Ground state of a quantum graph with one independent loop and eight Dirichlet ends

The wires are AB, AD, BC, BE, CJ, DG, EF, FH, GI, IJ, AO, CO, DO, EO, FO, GO, IO, JO of length 1. On each, the Hamiltonian is −d²/dx². At an end marked O, ψ = 0. At the vertices A to J, ψ is continuous and its outgoing slopes add up to zero. Bound the lowest level λ₁.

Bounds are rounded outwards (lower ones down, upper ones up), and the tabulated energies are rounded up. Gaps come from the printed bounds.

The total length is 18, and cutting FH would isolate a part from O, so rearrangement onto an interval with one free end gives λ₁ ≥ π²/1296 ≥ 0.00761.

The torsion function w solves −w″ = 1. Its vertex values, named after the vertices, obey Σ(own − neighbour's)/ℓ = Σℓ/2, summed over a vertex's wires, of lengths ℓ:

6A − 2B − 2D = 3
−2A + 6B − 2C − 2E = 3
−2B + 6C − 2J = 3
−2A + 6D − 2G = 3
−2B + 6E − 2F = 3
−2E + 6F − 2H = 3
−2D + 6G − 2I = 3
−2F + 2H = 1
−2G + 6I − 2J = 3
−2C − 2I + 6J = 3

So (A, B, C, D, E, F, G, H, I, J) = (437, 565, 437, 389, 464, 470, 373, 589, 373, 389)/238.

wire | ℓ | w, with x from the first end | maximum | ∫w | ∫w²
AB | 1 | 437/238 + 247x/238 − x²/2 | 2.374 at B | 2.1884 | 4.814
AD | 1 | 437/238 + 71x/238 − x²/2 | 1.881 at x = 71/238 | 1.8186 | 3.312
BC | 1 | 565/238 − 9x/238 − x²/2 | 2.374 at B | 2.1884 | 4.814
BE | 1 | 565/238 + 9x/119 − x²/2 | 2.377 at x = 9/119 | 2.2451 | 5.057
CJ | 1 | 437/238 + 71x/238 − x²/2 | 1.881 at x = 71/238 | 1.8186 | 3.312
DG | 1 | 389/238 + 103x/238 − x²/2 | 1.728 at x = 103/238 | 1.6842 | 2.838
EF | 1 | 232/119 + 125x/238 − x²/2 | 2.088 at x = 125/238 | 2.0455 | 4.186
FH | 1 | 235/119 + x − x²/2 | 2.475 at H | 2.3081 | 5.350
GI | 1 | 373/238 + x/2 − x²/2 | 1.692 at x = 1/2 | 1.6506 | 2.726
IJ | 1 | 373/238 + 135x/238 − x²/2 | 1.728 at x = 135/238 | 1.6842 | 2.838
AO | 1 | 437/238 − 159x/119 − x²/2 | 1.836 at A | 1.0014 | 1.285
CO | 1 | 437/238 − 159x/119 − x²/2 | 1.836 at C | 1.0014 | 1.285
DO | 1 | 389/238 − 135x/119 − x²/2 | 1.634 at D | 0.9006 | 1.035
EO | 1 | 232/119 − 345x/238 − x²/2 | 1.950 at E | 1.0581 | 1.438
FO | 1 | 235/119 − 351x/238 − x²/2 | 1.975 at F | 1.0707 | 1.473
GO | 1 | 373/238 − 127x/119 − x²/2 | 1.567 at G | 0.8669 | 0.958
IO | 1 | 373/238 − 127x/119 − x²/2 | 1.567 at I | 0.8669 | 0.958
JO | 1 | 389/238 − 135x/119 − x²/2 | 1.634 at J | 0.9006 | 1.035

For a positive function, the least value of −w″/w is a lower bound (Barta), so λ₁ ≥ 1/max w ≥ 0.4040. As a trial state, w gives λ₁ ≤ ∫w/∫w² ≈ 27.298/48.714, at most 0.5604.

Grounding one more vertex (ψ = 0 there) gives a lowest level of at most λ₂. The new torsion function peaks at 2.308 for A, 2 for B, 2.308 for C, 2.414 for D, 13/8 for E, 2.042 for F, 2.445 for G, 2.209 for H, 2.445 for I and 2.414 for J. With E grounded it has A = 3/2, B = 3/2, C = 3/2, D = 3/2, F = 1, G = 3/2, H = 3/2, I = 3/2, J = 3/2 and peaks on AB, on AD, on BC, on CJ, on DG, on GI and on IJ, so Barta gives λ₂ ≥ 0.615.

With more digits, the energy of w is 27.2983/48.7138 ≈ 0.56038, and its variance is 18/48.7138 − 0.56038² ≈ 0.05548. Temple's bound is 0.56038 − 0.05548/(0.615 − 0.56038), which leaves nothing. Each further step solves −v″ = w and replaces w by v. The table gives its energy and variance, and Temple's bound both with λ₂ ≥ 0.615 and with λ₂ ≥ 0.773, which an exact count of levels proves.

step | upper | variance | lower, with 0.615 | with 0.773 | smaller gap/upper | time so far
1 | 0.5604 | 0.05548 | no bound | 0.2994 | 47% | <1 ms
2 | 0.54602 | 0.002334 | 0.5121 | 0.5357 | 1.9% | 3 ms
3 | 0.54174 | 0.000913 | 0.5292 | 0.5377 | 0.75% | 6 ms
4 | 0.53985 | 0.00041 | 0.5343 | 0.5380 | 0.34% | 8 ms

With the bound on λ₂ at 1.43 times the last energy, this converges slowly. On a wire of length ℓ, a solution of energy k² is fixed by its end values, which allows an exact count. The number of levels below k² is Σ⌊kℓ/π⌋ plus the number of negative Gaussian pivots of the vertex matrix with diagonal Σ cot kℓ and off-diagonals −1/sin kℓ.

Here every kℓ is below π, so only the pivots count.

k | pivots, A to J | count
0.7335 | 3.33, 2.66, 2.49, 2.43, 2.10, 2.27, 2.34, 0.117, 2.30, 0.0063 | 0
0.7336 | 3.33, 2.66, 2.49, 2.43, 2.10, 2.27, 2.34, 0.116, 2.30, −0.00077 | 1

The count alone gives 0.53802 ≤ λ₁ ≤ 0.53817.